Bottom of the lowest band, from local energies, in an orthorhombic lattice with space group Pbcm

A particle in the infinite continuum has H = −∇² + V, where

V = 0.6 C₁ + 0.5 C₂ + 0.8 C₃
C₁ = cos x
C₂ = sin x sin y
C₃ = sin x cos y sin z

The coordinates are the phases bᵢ·r of the cell's reciprocal basis, so ∇² = ∂x² + 1.5∂y² + 2∂z², with energies in units of ħ²b₁²/2m. Reciprocal vectors G = (h, j, l) have integer entries, and |G|² = h² + 1.5j² + 2l². Bound the least energy E₀, which is measured from V's mean.

Bounds are rounded outwards (lower ones down, upper ones up). Percentages come from the printed numbers.

Term by term V ≥ −(0.6×1 + 0.5×1 + 0.8×1) = −1.9, and subdividing the cell proves V ≥ v = −1.12. To improve on E₀ ≥ −1.12, write H = (∇ + ∇S)†·(∇ + ∇S) + ε, with S real and periodic. Here ε = V + ∇²S − |∇S|² is the local energy of exp(−S). The first term is nonnegative and annihilates exp(−S), so min ε ≤ E₀ ≤ max ε (Barta).

Build S from C₁, C₂ and C₃. Each symmetrized wave C below has −∇²C = tC, so its coefficient in ∇Cᵢ·∇Cⱼ is that in CᵢCⱼ times (tᵢ + tⱼ − t)/2.

wave | t | size at most
C₁ | 1 | 1
C₂ | 2.5 | 1
C₃ | 4.5 | 1
C₄ = cos 2x | 4 | 1
C₅ = sin 2x sin y | 5.5 | 1
C₆ = cos 2y | 6 | 1
C₇ = sin 2x cos y sin z | 7.5 | 1
C₈ = sin 2y sin z | 8 | 1
C₉ = cos 2z | 8 | 1
C₁₀ = cos 2x cos 2y | 10 | 1
C₁₁ = cos 2x sin 2y sin z | 12 | 1
C₁₂ = cos 2x cos 2z | 12 | 1
C₁₃ = cos 2y cos 2z | 14 | 1
C₁₄ = cos 2x cos 2y cos 2z | 18 | 1

C₁² = 1/2 + (1/2) C₄, so |∇C₁|² = 1/2 − (1/2) C₄
C₁C₂ = (1/2) C₅, so ∇C₁·∇C₂ = −(1/2) C₅
C₁C₃ = (1/2) C₇, so ∇C₁·∇C₃ = −(1/2) C₇
C₂² = 1/4 − (1/4) C₄ − (1/4) C₆ + (1/4) C₁₀, so |∇C₂|² = 5/8 − (1/8) C₄ + (1/8) C₆ − (5/8) C₁₀
C₂C₃ = (1/4) C₈ − (1/4) C₁₁, so ∇C₂·∇C₃ = −(1/8) C₈ + (5/8) C₁₁
C₃² = 1/8 − (1/8) C₄ + (1/8) C₆ − (1/8) C₉ − (1/8) C₁₀ + (1/8) C₁₂ − (1/8) C₁₃ + (1/8) C₁₄, so |∇C₃|² = 9/16 − (5/16) C₄ + (3/16) C₆ − (1/16) C₉ + (1/16) C₁₀ − (3/16) C₁₂ + (5/16) C₁₃ − (9/16) C₁₄

For S = s₁C₁ + s₂C₂ + s₃C₃, ε has mean −0.5 s₁² − 0.625 s₂² − 0.5625 s₃², and its terms include C₁ times 0.6 − s₁, C₂ times 0.5 − 2.5 s₂ and C₃ times 0.8 − 4.5 s₃.

The coefficients 0.6, 0.2 and 8/45 would make ∇²S cancel V. Tuned for a term-by-term estimate, S = 0.31 C₁ + 0.2 C₂ + 0.18 C₃ gives
ε = −0.091275 + 0.29 C₁ − 0.01 C₃ + 0.063175 C₄ + 0.062 C₅ − 0.011075 C₆ + 0.0558 C₇ + 0.009 C₈ + 0.002025 C₉ + 0.022975 C₁₀ − 0.045 C₁₁ + 0.006075 C₁₂ − 0.010125 C₁₃ + 0.018225 C₁₄.
The waves add up to at most 0.6055 in size, so E₀ ≥ −0.697.

Tuned for the true minimum, S = 0.38 C₁ + 0.17 C₂ + 0.16 C₃ gives
ε = −0.1046625 + 0.22 C₁ + 0.075 C₂ + 0.08 C₃ + 0.0838125 C₄ + 0.0646 C₅ − 0.0084125 C₆ + 0.0608 C₇ + 0.0068 C₈ + 0.0016 C₉ + 0.0164625 C₁₀ − 0.034 C₁₁ + 0.0048 C₁₂ − 0.008 C₁₃ + 0.0144 C₁₄.
Subdivision proves −0.295 ≤ ε ≤ 0.25 everywhere.

Since min ε is concave in S, it can be maximized numerically, and then proved by subdivision. The listed waves join S in order of their terms' sizes in the last ε above. The shortfall is measured from the upper end of −0.19507 ≤ E₀ ≤ −0.19506, which Ritz's method and a Schur complement give in 605 fully symmetric functions (the ground state is positive, so it has that symmetry).

waves in S | rounded coefficients of C₁, C₂, C₃ | E₀ ≥ | relative shortfall | time
C₁, C₂ and C₃ | 0.37, 0.16, 0.16 | −0.292 | 50% | 0.1 s
+ C₄, C₅ | 0.46, 0.17, 0.16 | −0.262 | 34% | 0.2 s
+ C₇, C₁₀, C₁₁ | 0.48, 0.18, 0.17 | −0.243 | 25% | 0.3 s
+ C₆, C₈, C₉, C₁₂, C₁₃, C₁₄ | 0.49, 0.19, 0.17 | −0.217 | 11% | 0.7 s
+ 14 more from the previous row's ε | 0.53, 0.19, 0.18 | −0.2017 | 3.4% | 1.0 s

Second-order perturbation theory gives −0.6²×(1/2)/1 − 0.5²×(1/4)/2.5 − 0.8²×(1/8)/4.5 ≈ −0.2228, which is provably too low, by about 14% of |E₀|.

Scale V by λ, and compare the first row's bound and relative shortfall with those of the Schur complement on the 5 functions of least t, which lowers λV among the rest to a floor proved afresh for each λ. Barta's bounds use the unrounded coefficients.

λ | E₀ at most | floor of λV | rounded coefficients in S | Barta | Schur
0.25 | −0.01378150 | −0.28 | 0.14, 0.048, 0.044 | −0.0278 (102%) | −0.01378215 (0.0047%)
1 | −0.19506 | −1.12 | 0.37, 0.16, 0.16 | −0.292 (50%) | −0.19557 (0.26%)
4 | −1.71 | −4.48 | 0.81, 0.46, 0.52 | −2.08 (22%) | −1.86 (8.8%)
16 | −10.2 | −17.9 | 1.6, 1.1, 1.4 | −11.8 (16%) | −15.8 (55%)

Barta's bound is the higher only at λ = 16.